Smearing bounds for an electron gas in two bands

Point charges Z fill space on a rigid background of charge density −3/(4πr_s³), with Coulomb forces, in Hartree units. We bound the ground-state energy per particle, ε, at r_s = 0.3, 2, 6 and 100.

Species | Fixed share | Z | Principal masses | Statistics
A | 0.5 | 1 | 1, 1, 2 | Fermi, eight flavours
B | 0.5 | 1 | 4 | Fermi, twelve flavours

Bounds are rounded outwards (lower ones down, upper ones up) unless marked ≈, and each species' trial energy is rounded up. Gaps come from the printed numbers.

Following Lieb and Narnhofer, smear each charge over a radius R, with a share Q(y) of it within yR. By Newton's theorem that lowers the repulsion, and with the self-energies Z²α/R added the electrostatic energy is positive. Here α = (1 + ∫₀¹Q²/y² dy)/2. The background costs ZβR²/(2r_s³) more, with β = ∫₀¹y² dQ. The best R = r_s∛(Zα/β) bounds the potential energy by −cZ^(5/3)/r_s, where c = (3/2)∛(α²β).

(a) The density ∝ (1 + 4y³)/y² has Q = (1/2)y + (1/2)y⁴, so Q²/y² = 1/4 + (1/2)y³ + (1/4)y⁶. Then 2α = 1 + 1/4 + 1/8 + 1/28 = 79/56, and β = 1/6 + 1/3 = 1/2. So ∛(α/β) = 1.122 and c ≤ 0.9434.

(b) The density ∝ y²(1 + 3y)(1 − y⁵) has Q = (11/18)y⁵ + (55/36)y⁶ − (11/36)y¹⁰ − (5/6)y¹¹, so Q²/y² = (121/324)y⁸ + (605/324)y⁹ + (3025/1296)y¹⁰ − (121/324)y¹³ − (1265/648)y¹⁴ − (275/108)y¹⁵ + (121/1296)y¹⁸ + (55/108)y¹⁹ + (25/36)y²⁰. Then 2α = 1 + 121/2916 + 121/648 + 275/1296 − 121/4536 − 253/1944 − 275/1728 + 121/24624 + 11/432 + 25/756 = 7371199/6205248, and β = 55/126 + 55/48 − 55/216 − 55/78 = 24475/39312. So ∛(α/β) = 0.9844 and c ≤ 0.9051.

(c) The density ∝ (1 + 3y)(1 − y⁶)/y² has Q = (56/111)y + (28/37)y² − (8/111)y⁷ − (7/37)y⁸, so Q²/y² = 3136/12321 + (3136/4107)y + (784/1369)y² − (896/12321)y⁶ − (1232/4107)y⁷ − (392/1369)y⁸ + (64/12321)y¹² + (112/4107)y¹³ + (49/1369)y¹⁴. Then 2α = 1 + 3136/12321 + 1568/4107 + 784/4107 − 128/12321 − 154/4107 − 392/12321 + 64/160173 + 8/4107 + 49/20535 = 1403306/800865, and β = 56/333 + 14/37 − 56/999 − 28/185 = 1694/4995. So ∛(α/β) = 1.372 and c ≤ 0.9578.

The uniform ball has α = β = 3/5 and c = 9/10, the best of these. Ideal Fermi seas, with the masses' geometric mean, bound the kinetic energy by (0.5 × 0.21925 + 0.5 × 0.052702)/r_s² ≈ 0.13598/r_s². From above, fermions take the best of a Fermi sea, a polarized one and a polarized determinant of Gaussians on a bcc lattice. The species are either mixed but independent, or apart in neutral domains, and the table has each one's energy per particle.

r_s | 0.3 | 2 | 6 | 100
ε ≥, (a) | −1.634 | −0.4378 | −0.1535 | −0.009421
ε ≥, (b) | −1.507 | −0.4186 | −0.1471 | −0.009038
ε ≥, (c) | −1.682 | −0.4450 | −0.1559 | −0.009565
ε ≥, uniform balls | −1.490 | −0.4161 | −0.1463 | −0.008987
A mixed | 1.681 (sea) | −0.0585 (sea) | −0.0530 (crystal) | −0.006140 (crystal)
B mixed | −0.081 (sea) | −0.1696 (crystal) | −0.0824 (crystal) | −0.006580 (crystal)
ε ≤, mixed | 0.800 | −0.1140 | −0.0677 | −0.006360
A apart | 2.916 (sea) | −0.0557 (sea) | −0.0565 (polarized) | −0.007588 (crystal)
B apart | 0.090 (sea) | −0.1831 (crystal) | −0.0983 (crystal) | −0.008208 (crystal)
ε ≤, apart | 1.503 | −0.1194 | −0.0774 | −0.007898
best gap/(0.9/r_s) | 76% | 66% | 46% | 12%